Bounds on the lowest ²Σ⁺, ⁴Σ⁺ and ²Π levels of BH³⁺ at R = 0.5 bohr

Three electrons move in the continuum around fixed nuclei: B and H are a distance R apart, where R = 0.5. In atomic units Ĥ = h₁ + h₂ + h₃ + 1/r₁₂ + 1/r₁₃ + 1/r₂₃, with h = −∇²/2 − 5/r_B − 1/r_H. Energies omit the nuclear repulsion, 5/0.5 = 10. The point group is C∞v, of whose rotations about the z axis only multiples of 45° are used to sort the states. In each of the sectors ²Σ⁺ (totally symmetric), ⁴Σ⁺ and ²Π (transforming like x), the levels are E₀ ≤ E₁ ≤ …, with each multiplet counted once. Enclose E₀.

Bounds are rounded outwards (lower ones and ρ down, upper ones up). Percentage gaps come from the printed numbers.

The simplest bound unites the centres. With the hydrogen-like g_A = −∇²/2 − 6/r_A, h = (5/6)g_B + (1/6)g_H, so dropping the repulsion and filling each g's shells gives at least −40.5 for doublets (1s² 2s) and −27 for quartets (1s 2s 2p). The states of h below −0.95 are counted by the eigenvalues above 1 of its Birman–Schwinger kernel. Expanding that in 1300 Sturmians, with a bound on the rest, shows that eigenvalue number 31 is at most 0.883, so there are only 30: 10×σ + 6×π + 3×δ + φ. Gaussian orbitals |i⟩ approximate those, and 5×σ + 3×π + δ more allow for correlation. Bounds on their residuals prove h ≥ Σ eᵢ|i⟩⟨i| − 0.95(1 − P), where P projects on all 43. These are the main ones used below, with their radius about the centre of charge, their mean inverse distance from each kind of centre (which shows where they sit) and their e:

orbital | √⟨r²⟩ | ⟨1/r_B⟩ | ⟨1/r_H⟩ | e
1σ | 0.347 | 5.02 | 2.05 | −14.500
2σ | 0.876 | 1.58 | 2.04 | −4.884
1π | 0.968 | 1.39 | 1.20 | −4.258
3σ | 1.19 | 1.34 | 0.90 | −3.988
4σ | 2.2 | 0.68 | 0.79 | −2.096
5σ | 1.8 | 0.69 | 0.72 | −2.036
2π | 1.9 | 0.67 | 0.68 | −2.013
1δ | 1.9 | 0.65 | 0.63 | −1.972
3π | 2.3 | 0.64 | 0.58 | −1.929
6σ | 2.6 | 0.62 | 0.48 | −1.842
4π | 3.7 | 0.38 | 0.38 | −1.130
1φ | 3.2 | 0.37 | 0.37 | −1.120

Without repulsion a configuration has its bare energy, the sum of its e. Bazley's projection restores part of the repulsion: by Cauchy–Schwarz, 1/r₁₂ is at least the operator that is (Q r₁₂ Q)⁻¹ on a set Q of orbital pairs and 0 elsewhere. One use of it is to split Ĥ into pairs, as half the sum of hᵢ + hⱼ + 2/rᵢⱼ. Each term is then above −17.059 (³Σ⁺) as a triplet and −23.558 (¹Σ⁺) as a singlet. That gives (3/4)(−17.059 − 23.558) ≥ −30.463 for doublets, which have on average 3/2 pairs of each kind, and (3/2)(−17.059) ≥ −25.589 for quartets, whose three pairs are all triplets. With the three projected repulsions kept together, a state with an electron outside P is only known to lie above the other two electrons' bound plus that electron's −0.95. That is a ceiling on the bounds, at −26.181 − 0.95 = −27.131 for doublets and −18.158 − 0.95 = −19.108 for quartets. With all pairs in Q, the sectors with the lowest bounds are:

sector | lowest configuration | bare | configurations | E₀ ≥
²Σ⁺ | (1σ)² 2σ | −14.500 − 14.500 − 4.884 = −33.884 | 2990 | −28.662
²Π | (1σ)² 1π | −14.500 − 14.500 − 4.258 = −33.258 | 4382 | −28.211
²Δ | (1σ)² 1δ | −14.500 − 14.500 − 1.972 = −30.972 | 3284 | ceiling
²Φ | (1σ)² 1φ | −14.500 − 14.500 − 1.120 = −30.120 | 2238 | ceiling
⁴Σ⁺ | 1σ 2σ 3σ | −14.500 − 4.884 − 3.988 = −23.372 | 1265 | −20.497
⁴Π | 1σ 2σ 1π | −14.500 − 4.884 − 4.258 = −23.642 | 2070 | −20.470
⁴Σ⁻ | 1σ (1π)² | −14.500 − 4.258 − 4.258 = −23.016 | 1020 | −19.925
⁴Δ | 1σ 2σ 1δ | −14.500 − 4.884 − 1.972 = −21.356 | 1523 | ceiling
⁴Φ | 1σ 1π 1δ | −14.500 − 4.258 − 1.972 = −20.730 | 1030 | ceiling

The next bare energies in ²Σ⁺ are (1σ)² 3σ at −32.988, (1σ)² 4σ at −31.096 and (1σ)² 5σ at −31.036. The next bare energies in ⁴Σ⁺ are 1σ 2σ 4σ at −21.480, 1σ 2σ 5σ at −21.420 and 1σ 2σ 6σ at −21.226. The next bare energies in ²Π are (1σ)² 2π at −31.013, (1σ)² 3π at −30.929 and (1σ)² 4π at −30.130. With Q limited to pairs of the lowest orbitals (110 s in all), the ceiling and the first two levels' bounds are:

orbitals | ²Σ⁺ ceiling | E₀ ≥ | E₁ ≥ | ⁴Σ⁺ ceiling | E₀ ≥ | E₁ ≥ | ²Π ceiling | E₀ ≥ | E₁ ≥
2 | −27.611 | −30.650 | −29.313 | −19.709 | −22.287 | −20.773 | −27.611 | −30.920 | −28.675
4 | −27.603 | −30.642 | −29.304 | −19.439 | −22.287 | −20.586 | −27.603 | −28.818 | −28.667
5 | −27.552 | −29.263 | −28.775 | −19.240 | −20.735 | −20.387 | −27.552 | −28.759 | −28.616
7 | −27.544 | −29.223 | −28.764 | −19.210 | −20.702 | −20.103 | −27.544 | −28.751 | −28.608
13 | −27.541 | −29.217 | −28.758 | −19.209 | −20.697 | −20.102 | −27.541 | −28.723 | −27.722
17 | −27.525 | −29.189 | −28.721 | −19.199 | −20.664 | −19.353 | −27.525 | −28.706 | −27.706
30 | −27.518 | −29.180 | −28.706 | −19.198 | −20.655 | −19.351 | −27.518 | −28.690 | ceiling
36 | −27.434 | −29.037 | −28.577 | −19.153 | −20.573 | −19.286 | −27.434 | −28.566 | ceiling
43 | −27.131 | −28.662 | −28.227 | −19.108 | −20.497 | −19.228 | −27.131 | −28.211 | ceiling

For a normalized ψ of K symmetrized correlated Gaussians, λ = ⟨Ĥ⟩ is an upper bound and r = (Ĥ − λ)ψ is the residual. If λ < ρ ≤ E₁, then (Ĥ − E₀)(Ĥ − ρ) ≥ 0, which gives Temple's E₀ ≥ λ − ‖r‖²/(ρ − λ). Even with half its kinetic energy, h is certified to stay above −28. So with T the electrons' kinetic energy and any s > 0, Ĥ + c ≥ (T + s)/2 for c = 84 + s/2. Dividing the product by Ĥ + c discounts the residual's short wavelengths, and gives the weighted bound E₀ ≥ λ − μ(ρ + c)/(ρ − λ) for a certified μ ≥ 2⟨r|(T + s)⁻¹|r⟩. Both norms are rounded up far enough to cover the rounding of λ.

²Σ⁺ has ρ = −28.227, s = 20 and c = 94:

K | λ | ‖r‖² | μ | Temple's bound | weighted bound | seconds
4 | −28.026 | 213 | 0.459 | no bound | no bound | 0.2
8 | −28.230 | 133 | 0.223 | −44361.6 | −4917.357 | 0.4
16 | −28.359 | 86.6 | 0.126 | −684.5 | −91.143 | 0.8
32 | −28.429 | 65.9 | 0.0457 | −354.7 | −43.310 | 2.0
64 | −28.447 | 44.0 | 0.0110 | −228.5 | −31.736 | 6.2
128 | −28.451 | 17.3 | 0.00239 | −105.7 | −29.153 | 20
256 | −28.452 | 10.9 | 0.000455 | −76.9 | −28.586 | 76

In the last row ρ − λ = 0.225, so the weighted bound subtracts 0.000455·65.773/0.225 ≤ 0.134.

⁴Σ⁺ has ρ = −19.228, s = 20 and c = 94:

K | λ | ‖r‖² | μ | Temple's bound | weighted bound | seconds
4 | −20.028 | 140 | 0.379 | −195.1 | −55.452 | 0.1
8 | −20.347 | 105 | 0.199 | −114.2 | −33.645 | 0.2
16 | −20.433 | 73.1 | 0.0642 | −81.1 | −24.417 | 0.7
32 | −20.464 | 33.5 | 0.0154 | −47.6 | −21.396 | 1.9
64 | −20.471 | 22.7 | 0.00380 | −38.8 | −20.700 | 6.1
128 | −20.4734 | 11.7 | 0.000808 | −29.87 | −20.5220 | 24
256 | −20.47373 | 7.50 | 0.000166 | −26.50 | −20.48370 | 98

In the last row ρ − λ = 1.24573, so the weighted bound subtracts 0.000166·74.772/1.24573 ≤ 0.00997.

²Π has ρ = −27.131, s = 20 and c = 94 (its Gaussians also reach ²Φ, which Bazley's bound puts above −27.131):

K | λ | ‖r‖² | μ | Temple's bound | weighted bound | seconds
4 | −27.721 | 207 | 0.462 | −378.6 | −80.083 | 0.1
8 | −27.917 | 110 | 0.148 | −167.9 | −40.509 | 0.3
16 | −27.986 | 77.4 | 0.0473 | −118.6 | −31.686 | 0.9
32 | −28.006 | 44.0 | 0.0127 | −78.3 | −28.977 | 2.7
64 | −28.011 | 21.9 | 0.00334 | −52.9 | −28.265 | 8.3
128 | −28.0123 | 16.2 | 0.000812 | −46.4 | −28.0740 | 31
256 | −28.0126 | 12.3 | 0.000279 | −42.0 | −28.0338 | 130

In the last row ρ − λ = 0.8816, so the weighted bound subtracts 0.000279·66.869/0.8816 ≤ 0.0212.

Here are the lower bounds together. In brackets is each one's gap to the best upper bound, relative to the ionization energy (the ion's ground energy, from a separate trial function, less this level's upper bound: −26.003 + 28.452 = 2.449 for ²Σ⁺, −26.003 + 28.012 = 2.009 for ²Π) and the mean electron repulsion (2.678 for ⁴Σ⁺).

method | ²Σ⁺ | ⁴Σ⁺ | ²Π
united centres | −40.5 (492%) | −27 (244%) | −40.5 (622%)
bare | −33.884 (222%) | −23.372 (108%) | −33.258 (261%)
pairs | −30.463 (82%) | −25.589 (191%) | −30.463 (122%)
Bazley, 43 orbitals | −28.662 (8.6%) | −20.497 (0.87%) | −28.211 (9.9%)
Temple | −76.9 (1978%) | −26.50 (225%) | −42.0 (696%)
weighted | −28.586 (5.5%) | −20.48370 (0.37%) | −28.0338 (1.1%)
E₀ ∈ | [−28.586, −28.452] | [−20.48370, −20.47373] | [−28.0338, −28.0126]

⁴Σ⁺ − ²Σ⁺ is in [7.96830, 8.11227], and the first row whose bound on ⁴Σ⁺ proves that order is "united centres". ²Π − ²Σ⁺ is in [0.4182, 0.5734], and the first row whose bound on ²Π proves that order is "Bazley, 43 orbitals". Adding 10 for the centres puts ²Σ⁺ above −18.586, at least 3.886 above separated ground-state B³⁺ + H (at most −(5 − 5/16)² − 1/2 ≤ −22.472, by a screened 1s² trial function). The lowest doublet is ²Σ⁺, as the same methods give ²Π ≥ −28.0338 and at least −27.131 in every other sector. The lowest quartet is ⁴Σ⁺, as the same methods give ⁴Π ≥ −20.470, ⁴Σ⁻ ≥ −19.925 and at least −19.108 in every other sector. The last trial functions have these means, which are not bounds (Σ runs over the electrons or their pairs, and equivalent centres are averaged):

state | kinetic energy | r₁₂ | Σ1/rᵢⱼ | Σ1/r_B | Σ1/r_H
²Σ⁺ | 25.259 | 0.957 | 4.932 | 10.619 | 5.549
⁴Σ⁺ | 18.661 | 1.41 | 2.678 | 7.443 | 4.598
²Π | 24.286 | 1.03 | 4.743 | 10.404 | 5.021